One electron in BHe₄¹²⁺, with neighbouring nuclei 0.5 bohr apart

Nuclei of charges 5, 2, 2, 2 and 2 are fixed with the last four 0.5 bohr from the first, along ±x and ±y. In atomic units and in the continuum, an electron has h = −∇²/2 − Σ Zₖ/rₖ. Bound its lowest level E.

Final and intermediate bounds are rounded outwards (lower ones down, upper ones up), with their coefficients and those of P rounded in the safe direction and distances between nuclei down. Gaps come from the printed bounds.

1. The united atom. With kinetic shares 5/13, 2/13, 2/13, 2/13, 2/13, h is an average of atoms of charge 13, so E ≥ −13²/2 = −84.5.

2. One function on each nucleus. With K = (κ² − ∇²)/2, each 1/rₖ is K/κ on e^(−κrₖ) and at most K/(2κ) on its K-orthogonal complement (Coulomb Sturmians). In K's inner product their normalized overlap is S = (1 + κd)e^(−κd) at distance d. So h's nth level is at least −κ²/2 if Σ Zₖ + λₙ ≤ 2κ, where λₙ is the nth largest eigenvalue of SₖₗZₗ.
At κ = 9.04, S is at most 0.0602 (d = 0.5), 0.0124 (d = 0.5√2) and 0.0012 (d = 1), and λ₁ is at most the largest row sum with the weights 1, 0.1, 0.1, 0.1, 0.1:
nucleus 1: 5 + 0.8·0.0602 ≤ 5.049
nuclei 2, 3, 4 and 5: 2 + (5·0.0602 + 0.4·0.0124 + 0.2·0.0012)/0.1 = 5.062
As 13 + 5.062 ≤ 2·9.04, E ≥ −9.04²/2 ≥ −40.87.

3. Sharing between pairs of nuclei. Take a charge 5/4 from each end of 1–2, 1–3, 1–4, 1–5 and a charge 3/4 from each end of 2–3, 4–5, and share the kinetic energy in proportion to charge. That makes h an average of diatomics h′ with charges 13/2 and 13/2. Let R be a diatomic's length, and r₁ and r₂ the distances to its ends. Put ξ = (r₁ + r₂)/R, η = (r₂ − r₁)/R, x = η² and ψ = (ξ + c)^σ·e^(−pξ)P(x), with σ = 13R/(2p) − 1. Then h′ψ/ψ + 2p²/R² = (GP/P − f)/(2r₁r₂), where y = 1/(ξ + c),
f = σ[2pc + σ + 1 − 2(p(c² − 1) + cσ)y + (σ − 1)(c² − 1)y²] and GP = (1 − x)(p²P − 2P′ − 4xP″) + 4xP′.
By Barta's inequality, P > 0 and GP ≥ P·max f prove that h′ is at least −2p²/R². P comes from the power series, and a polynomial is nonnegative on [0, 1] if its coefficients' running sums are.
R = 0.5, p = 2.17: σ = 6.5/4.34 − 1 ≈ 0.49770, and c = 0.9 gives f ≤ 2.690 − 0.035y + 0.048y² ≤ 2.69 for 0 < y ≤ 1/1.9. P = 1 + x + 0.27x² has GP − 2.69P = 0.0189 + 0.07x + 1.236203x² − 1.271403x³, with running sums 0.0189, 0.0889, 1.325103, 0.0537. So h′ ≥ −2·2.17²/0.5² ≥ −37.68.
R = 1, p = 3.75: σ = 13/7.5 − 1 ≈ 0.73333, and c = 0.9 gives f ≤ 6.222 + 0.077y + 0.038y² ≤ 6.274 for 0 < y ≤ 1/1.9. P = 1 + 3.89x + 3.29x² + 1.22x³ + 0.26x⁴ has GP − 6.274P = 0.0085 + 0.094765x + 0.12104x² − 0.083655x³ + 3.58876x⁴ − 3.65625x⁵, with running sums 0.0085, 0.103265, 0.224305, 0.14065, 3.72941, 0.07316. So h′ ≥ −2·3.75²/1² ≥ −28.13.
Hence E ≥ −(10/13)·37.68 − (3/13)·28.13 ≥ −35.48.

4. A ball around each nucleus. For any vector field F, −∇² ≥ div F − F². Take F outward, of size Z(1 − x²) with x = r/a, in disjoint balls of radius a, and zero outside. In a ball that leaves the potential −W, with W ≤ Z²(1 − x²)²/2 + 2Zx/a + Σ Zₖ/(dₖ − ax), summed over the other nuclei at distances dₖ. That sum is convex, so it lies below its chord. The resulting quartic is convex for x ≥ 0.6, and below that x² − x⁴/2 ≥ 0.82x². Outside the balls the attraction is harmonic, so it peaks on a surface, where it's below W. Hence E ≥ −max W.
Nucleus 1, a = 0.275: the chord runs from 8/0.5 = 16 to 8/0.225 ≤ 35.56, so
W ≤ 28.5 + 55.93x − 25x² + 25x⁴/2 ≤ max(28.5 + 0.6·55.93 − 0.36·20.5, 71.93) = 71.93.
Nuclei 2, 3, 4 and 5, a = 0.225: the chord runs from 5/0.5 + 4/0.7071 + 2 ≤ 17.66 to 5/0.275 + 4/0.4821 + 2/0.775 ≤ 29.06, so
W ≤ 19.66 + 29.18x − 4x² + 2x⁴ ≤ max(19.66 + 0.6·29.18 − 0.36·3.28, 46.84) = 46.84.
So E ≥ −71.93.

5. A trial state. Put e^(−s) at nucleus 1, with s = 5.3r. Its kinetic energy is (1/2)·5.3², and its potential is 5.3·v(s), with v = 1/s − (1/s + 1)e^(−2s).
Charge 5 at the centre: v = 1.
Charge 8 at distance 0.5: s = 2.65 and v ≥ 0.37048.
So E ≤ (1/2)·5.3² − 5.3·(5 + 8·0.37048) ≤ −28.16.

Result: −35.48 ≤ E ≤ −28.16. Relative to the trial state's total binding, 28.16, the gaps are 200% (united atom), 45.1% (Sturmians), 26.0% (pairs of nuclei) and 155% (balls). The nuclei repel by 40/0.5 + 16/(0.5√2) + 8 ≥ 110.62, so the total is at least 75.14, above the −25/2 of separated nuclei.

Second case. Nuclei of charges 5, 2, 2, 2 and 2 are fixed with the last four 1.65 bohr from the first, along ±x and ±y.

1. The united atom. As in the last case.

2. A ball around each nucleus.
Nucleus 1, a = 0.9075: the chord runs from 8/1.65 ≤ 4.849 to 8/0.7425 ≤ 10.78, so
W ≤ 17.349 + 16.96x − 25x² + 25x⁴/2 ≤ max(17.349 + 16.96²/(4·20.5), 21.809) ≤ 21.81.
Nuclei 2, 3, 4 and 5, a = 0.7425: the chord runs from 5/1.65 + 4/2.333 + 2/3.3 ≤ 5.351 to 5/0.9075 + 4/1.5905 + 2/2.5575 ≤ 8.807, so
W ≤ 7.351 + 8.844x − 4x² + 2x⁴ ≤ max(7.351 + 0.6·8.844 − 0.36·3.28, 14.195) ≤ 14.20.
So E ≥ −21.81.

3. A trial state. Put e^(−s) at nucleus 1, with s = 5r. Its kinetic energy is (1/2)·5², and its potential is 5·v(s), with v = 1/s − (1/s + 1)e^(−2s).
Charge 5 at the centre: v = 1.
Charge 8 at distance 1.65: s = 8.25 and v ≥ 0.12121.
So E ≤ (1/2)·5² − 5·(5 + 8·0.12121) ≤ −17.34.

Result: −21.81 ≤ E ≤ −17.34. Relative to the trial state's total binding, 17.34, the gaps are 387% (united atom) and 25.8% (balls). The nuclei repel by 40/1.65 + 16/(1.65√2) + 8/3.3 ≥ 33.52, so the total is at least 11.71, above the −25/2 of separated nuclei.

Third case. Nuclei of charges 5, 2, 2, 2 and 2 are fixed with the last four 3 bohr from the first, along ±x and ±y.

1. The united atom. As in the last case.

2. A ball around each nucleus.
Nucleus 1, a = 1.5: the chord runs from 8/3 ≤ 2.667 to 8/1.5 ≤ 5.334, so
W ≤ 15.167 + 9.334x − 25x² + 25x⁴/2 ≤ max(15.167 + 9.334²/(4·20.5), 12.001) ≤ 16.23.
Nuclei 2, 3, 4 and 5, a = 1.5: the chord runs from 5/3 + 4/4.242 + 2/6 ≤ 2.943 to 5/1.5 + 4/2.742 + 2/4.5 ≤ 5.237, so
W ≤ 4.943 + 4.961x − 4x² + 2x⁴ ≤ max(4.943 + 0.6·4.961 − 0.36·3.28, 7.904) ≤ 7.91.
So E ≥ −16.23.

3. A trial state. Put e^(−s) at nucleus 1, with s = 5r. Its kinetic energy is (1/2)·5², and its potential is 5·v(s), with v = 1/s − (1/s + 1)e^(−2s).
Charge 5 at the centre: v = 1.
Charge 8 at distance 3: s = 15 and v ≥ 0.066666.
So E ≤ (1/2)·5² − 5·(5 + 8·0.066666) ≤ −15.16.

Result: −16.23 ≤ E ≤ −15.16. Relative to the trial state's total binding, 15.16, the gaps are 457% (united atom) and 7.1% (balls). The nuclei repel by 40/3 + 16/(3√2) + 8/6 ≥ 18.43, so the total is at least 2.2, above the −25/2 of separated nuclei.